First stop band for sound in a laminate of four layers

Longitudinal waves cross an infinite laminate of period 1, obeying −(p u′)′ = λ w u with λ = (2πν)². Its layers have thicknesses d = 0.1, 0.2, 0.1 and 0.6, moduli p = 5, 1, 50 and 1, and densities w = 5, 12, 1.5 and 3. Bound the frequencies ν₁ and ν₂ at the edges of the first gap.

Bounds are rounded outwards (lower ones down, upper ones up). Percentages come from the printed numbers, and those after “at least” are rounded down.

The edges are the two lowest antiperiodic eigenvalues λⱼ = 1/xⱼ, and by Hadamard's theorem the period's transfer matrix has (2 + tr T)/4 = Π(1 − λxⱼ). A layer with r = d/p, m = wd and φ² = λrm multiplies (u, pu′) by [[cos φ, r sin φ/φ], [−λm sin φ/φ, cos φ]]. The running product T is a power series with exact rational coefficients, shown here cut short and rounded:

through layer | r | m | T₁₁ | T₁₂ | T₂₁ | T₂₂
1 | 0.02 | 0.5 | 1 − 0.005λ + 4.1667×10⁻⁶λ² | 0.02 − 3.3333×10⁻⁵λ | −0.5λ + 0.00083333λ² | 1 − 0.005λ + 4.1667×10⁻⁶λ²
2 | 0.2 | 2.4 | 1 − 0.345λ + 0.018971λ² | 0.22 − 0.021833λ | −2.9λ + 0.32483λ² | 1 − 0.293λ + 0.014724λ²
3 | 0.002 | 0.15 | 1 − 0.35095λ + 0.019673λ² | 0.222 − 0.022452λ | −3.05λ + 0.37703λ² | 1 − 0.32615λ + 0.018045λ²
4 | 0.6 | 1.8 | 1 − 2.7210λ + 0.81340λ² | 0.822 − 0.44602λ | −4.85λ + 2.9797λ² | 1 − 1.2658λ + 0.35511λ²

The full, unrounded product has
(2 + tr T)/4 ≈ 1 − 0.996675 λ + 0.2921273 λ² − 0.03415374 λ³ + 0.002132478 λ⁴ − 8.263184×10⁻⁵ λ⁵ + …

The xⱼ are the Green's operator's eigenvalues, all positive, and Newton's identities give its traces sₙ = Σ xⱼⁿ:
s₁ = Σr Σm/4 = 0.822×4.85/4 = 0.996675
s₂ ≈ 0.996675 s₁ − 0.2921273 × 2 ≈ 0.4091065
s₃ ≈ 0.996675 s₂ − 0.2921273 s₁ + 0.03415374 × 3 ≈ 0.2190515
s₄ ≈ 0.996675 s₃ − 0.2921273 s₂ + 0.03415374 s₁ − 0.002132478 × 4 ≈ 0.1243222
s₅ ≈ 0.996675 s₄ − 0.2921273 s₃ + 0.03415374 s₂ − 0.002132478 s₁ + 8.263184×10⁻⁵ × 5 ≈ 0.07217819

Since x₁ ≤ s₁, ν₁ ≥ 0.159 (Lyapunov, Krein). The ratio sₙ/sₙ₋₁ bounds x₁ from below, being a weighted mean of the xⱼ. Likewise the roots of (s₃ − xs₂)(s₅ − xs₄) = (s₄ − xs₃)² are Ritz values, and bound x₁ and x₂ from below. From these s₂ to s₅, x² − 0.797788x + 0.123279 ≈ 0, so x₁ ≥ 0.58820 and x₂ ≥ 0.209. Each leaves less of s₅ for the other: x₁⁵ + x₂⁵ ≤ s₅, with x₂ ≤ x₁, gives x₁ ≤ 0.59048 and x₂ ≤ 0.282. The exact traces confirm all four. Without rounding, in terms of ν = 1/(2π√x), and ending at other traces, against a true gap of about 0.11817 (uncertified, from the roots of 2 + tr T):

last trace | ν₁ | ν₂ | share of the gap proved
1 | ≥ 0.159 | ≥ 0.225 | none
2 | [0.199, 0.249] | ≥ 0.236 | none
3 | [0.204, 0.218] | ≥ 0.250 | 27.1%
4 | [0.2065, 0.2100] | [0.268, 0.508] | 49.1%
5 | [0.20712, 0.20752] | [0.299, 0.348] | 77.4%
6 | [0.207221, 0.207253] | [0.318, 0.329] | 93.7%
7 | [0.2072298, 0.2072321] | [0.3240, 0.3261] | 98.8%
8 | [0.2072304, 0.2072307] | [0.32515, 0.32552] | 99.8%
9 | [0.2072305, 0.2072306] | [0.325353, 0.325422] | 99.96%

Nine traces take 14 ms and forbid 0.2072306 < ν < 0.325353, a band 44% as wide as its central frequency. By their upper bounds, the two edges supply at least 59% and 23% of s₁, and 93% and 6.2% of s₃. The travel time is Σ√(rm) ≈ 0.100 + 0.693 + 0.0173 + 1.04, so Bragg's condition gives ν ≈ 0.270, inside the gap.